A sum of squares for the Hubbard model on a single bond

The operator cᵢσ removes an electron of spin σ, with nᵢσ = c†ᵢσcᵢσ and nᵢ = nᵢ↑ + nᵢ↓. Summing over both spins, over all sites and over the bond 1–2, H = −Σ t(c†ᵢσcⱼσ + h.c.) + Σ U nᵢ↑nᵢ↓. There are N particles. Enclose the lowest eigenvalue E₀ for
  (a) t = 1; U = 3; N = 3
  (b) t = 1; U = 3; N = 2

(a) The aim is to write the energy as a constant plus squares A†A, whose means cannot be negative. H is unchanged by complex conjugation, ↑ ↔ ↓ and the site permutation (1 2). Average the ground state over the group that these generate, and write ≃ between operators that then have equal means. Then H ≃ −4c†₁↑c₂↑ + 6n₁↑n₁↓. Take
  A₁ = c†₁↑ + c†₂↑
    A₁†A₁ = 2 − n₁↑ − n₂↑ − (c†₁↑c₂↑ + h.c.) ≃ 2 − 2n₁↑ − 2c†₁↑c₂↑
  A₂ = c†₁↑c†₁↓ (a Q condition, as squares of pairs c†c† are called)
    A₂†A₂ = 1 − n₁↑ − n₁↓ + n₁↑n₁↓ ≃ 1 − 2n₁↑ + n₁↑n₁↓
  (Σn − 3) ≃ −3 + 4n₁↑, whose mean is 0
Let W = 2A₁†A₁ + 6A₂†A₂ + 4(Σn − 3), and compare it with the energy term by term:
operator | coefficient in W | in H
c†₁↑c₂↑ | 2·(−2) = −4 | −4
n₁↑n₁↓ | 6 | 6
n₁↑ | 2·(−2) + 6·(−2) + 4·4 = 0 | 0
1 | 2·2 + 6 + 4·(−3) = −2 | 0
So H ≃ W + 2. As ⟨W⟩ ≥ 0, E₀ ≥ 2.

For an upper bound, take the state (unnormalized; a ket lists its sites' occupations 0, ↑, ↓ or 2, and its own creation operators stand in the order of those sites, ↑ before ↓):
  |2↑⟩ − |↑2⟩ on sites 1 and 2, with ⟨c†₁↑c₂↑⟩ = 0, ⟨c†₁↓c₂↓⟩ = ⟨n₁↑n₁↓⟩ = ⟨n₂↑n₂↓⟩ = 1/2
This gives −2·(1/2) = −1 from the hopping and 6·(1/2) = 3 from the interaction. So ⟨H⟩ = 2. The bounds meet, so E₀ = 2.

(b) Average as before. Then H ≃ −4c†₁↑c₂↑ + 6n₁↑n₁↓. Take
  A₁ = 4n₁↑ + 3n₁↓ − 4n₂↑ − 6c†₁↑c₂↑ + 2c†₂↑c₁↑ + 6n₁↑n₁↓
    A₁†A₁ = 20n₁↑ + 9n₁↓ + 52n₂↑ + 144n₁↑n₁↓ − 72n₁↑n₂↑ − 24n₁↓n₂↑ − 48n₁↑n₁↓n₂↑ − (32c†₁↑c₂↑ + 48n₁↓c†₁↑c₂↑ + h.c.) ≃ 81n₁↑ − 64c†₁↑c₂↑ + 144n₁↑n₁↓ − 72n₁↑n₂↑ − 24n₁↑n₂↓ − 96n₁↑c†₁↓c₂↓ − 48n₁↑n₁↓n₂↑
  A₂ = c†₁↑c†₂↓ + 2c†₂↑c†₂↓ (a Q condition)
    A₂†A₂ = 5 − n₁↑ − 4n₂↑ − 5n₂↓ + n₁↑n₂↓ + 4n₂↑n₂↓ − (2c†₁↑c₂↑ − 2n₂↓c†₁↑c₂↑ + h.c.) ≃ 5 − 10n₁↑ − 4c†₁↑c₂↑ + 4n₁↑n₁↓ + n₁↑n₂↓ + 4n₁↑c†₁↓c₂↓
  (Σn − 2) ≃ −2 + 4n₁↑, whose mean is 0
Let W = A₁†A₁ + 24A₂†A₂ + 40(Σn − 2):
operator | in W | in 40H
c†₁↑c₂↑ | −64 + 24·(−4) = −160 | −160
n₁↑n₁↓ | 144 + 24·4 = 240 | 240
n₁↑ | 81 + 24·(−10) + 40·4 = 1 | 0
n₁↑n₂↑ | −72 | 0
n₁↑n₂↓ | −24 + 24 = 0 | 0
n₁↑c†₁↓c₂↓ | −96 + 24·4 = 0 | 0
n₁↑n₁↓n₂↑ | −48 | 0
1 | 24·5 + 40·(−2) = 40 | 0
So 40H ≃ W − 40 − n₁↑ + 72n₁↑n₂↑ + 48n₁↑n₁↓n₂↑. As ⟨W⟩ ≥ 0 and products of n's have means in [0, 1] and the other terms in [−½, ½], E₀ ≥ (−40 − 1)/40 = −1.025.

For an upper bound, take the state:
  |20⟩ + 2|↑↓⟩ − 2|↓↑⟩ + |02⟩ on sites 1 and 2, with ⟨c†₁↑c₂↑⟩ = ⟨c†₁↓c₂↓⟩ = 2/5, ⟨n₁↑n₁↓⟩ = ⟨n₂↑n₂↓⟩ = 1/10
This gives −4·(2/5) = −8/5 from the hopping and 6·(1/10) = 3/5 from the interaction. So ⟨H⟩ = −1.

Hence −1.025 ≤ E₀ ≤ −1, a gap of 1.6% of the energy that the trial state gains by hopping (1.6). Numerically (uncertified) E₀ ≈ −1.0000, so the lower bound has all of the slack. Of the unrounded lower bound's slack in the ground state, in shares rounded to add up, the squares in turn hold 50%, 0%, and the leftover terms 50%.